An electron in an orthorhombic nanocrystal with 18 facets

In nm, the crystal is cut out by y ≤ 4, x + z ≤ 9, y + z ≤ 6 and x + y + z ≤ 10, with their images under all sign changes. Bound the lowest eigenvalue λ of the continuum −∇² with hard walls, and the confinement energy 38.1λ/m meV for an effective mass of m = 0.25 electron masses.

Bounds are rounded outwards (lower ones down, upper ones up). Gaps, percentages and energies in meV come from the printed bounds.

facet | copies | corners | area | distance from (0, 0, 0) | copies×area/distance
y = 4 | 2 | (−4, 4, −2), (−6, 4, 0), (−4, 4, 2), (4, 4, 2), (6, 4, 0), (4, 4, −2) | 40 | 4 | 20
x + z = 9 | 4 | (9, −1, 0), (9, 1, 0), (4, 1, 5), (3, 0, 6), (4, −1, 5) | 11√2 | 9√2/2 | 88/9
y + z = 6 | 4 | (−4, 4, 2), (−4, 1, 5), (−3, 0, 6), (3, 0, 6), (4, 1, 5), (4, 4, 2) | 31√2 | 3√2 | 124/3
x + y + z = 10 | 8 | (9, 1, 0), (6, 4, 0), (4, 4, 2), (4, 1, 5) | 21√3/2 | 10√3/3 | 126/5

The volume is 320/3 + 132 + 248 + 280 = 2300/3, and a ball of that volume has a lower level (Faber–Krahn), so λ ≥ 0.3061. A trial state that is constant on scaled copies of the surface gives λ ≤ π²Σ(area/distance)/(3×volume) ≈ π²×96.311/(3×766.67), at most 0.4133.

The section at height z or −z has the area S = 126 − 16z for 0 ≤ z ≤ 2, 166 − 40z + 2z² for 2 ≤ z ≤ 5 and 216 − 60z + 4z² for 5 ≤ z ≤ 6. By Faber–Krahn in the plane it costs at least V = (2.4048255…)²π/S, so the lowest level of −f″ + Vf is a lower bound. With each slab's least V, integrate −f″ + Vf = 0.271f downwards from f(6) = 0:

down to z | largest S | V ≥ | −f′/f
5.6 | 5.440 | 3.33 | 2.90
5.2 | 12.16 | 1.49 | 1.61
4.8 | 20.08 | 0.904 | 1.14
4.4 | 28.72 | 0.632 | 0.886
4 | 38.00 | 0.478 | 0.717
3.6 | 47.92 | 0.379 | 0.591
3.2 | 58.48 | 0.310 | 0.491
2.8 | 69.68 | 0.260 | 0.407
2.4 | 81.52 | 0.222 | 0.333
2 | 94.00 | 0.193 | 0.266
1.6 | 100.4 | 0.180 | 0.207
1.2 | 106.8 | 0.170 | 0.154
0.8 | 113.2 | 0.160 | 0.103
0.4 | 119.6 | 0.151 | 0.052
0 | 126.0 | 0.144 | 0.0011

With no node and f still growing at the middle, λ ≥ 0.271. Among states even under x → −x, y → −y and z → −z, Liu's Crouzeix–Raviart bound (11519 faces) puts the first two levels above 0.342 and 0.719. Given the second, Lehmann–Goerisch turns each Ritz upper bound into a lower one, here with polynomials on 76 tetrahedra:

degree | functions | lower | upper | gap/upper | time
2 | 104 | 0.355 | 0.369 | 3.8% | 30 ms
3 | 346 | 0.36187 | 0.36236 | 0.14% | 50 ms
4 | 816 | 0.362085 | 0.362183 | 0.027% | 0.1 s
6 | 2744 | 0.362134 | 0.362149 | 0.0041% | 0.7 s

With 0.362134 ≤ λ ≤ 0.362149, the energy is 55.1892 to 55.1916 meV, of which Faber–Krahn proves 85% and the slices 75%. The lowest level that is odd under x → −x lies in [0.54057, 0.54078], by the same method, so it is 27.191 to 27.226 meV higher. The lowest level that is odd under y → −y lies in [0.89682, 0.89753], by the same method, so it is 81.48 to 81.60 meV higher. The lowest level that is odd under z → −z lies in [0.76745, 0.76783], by the same method, so it is 61.767 to 61.829 meV higher.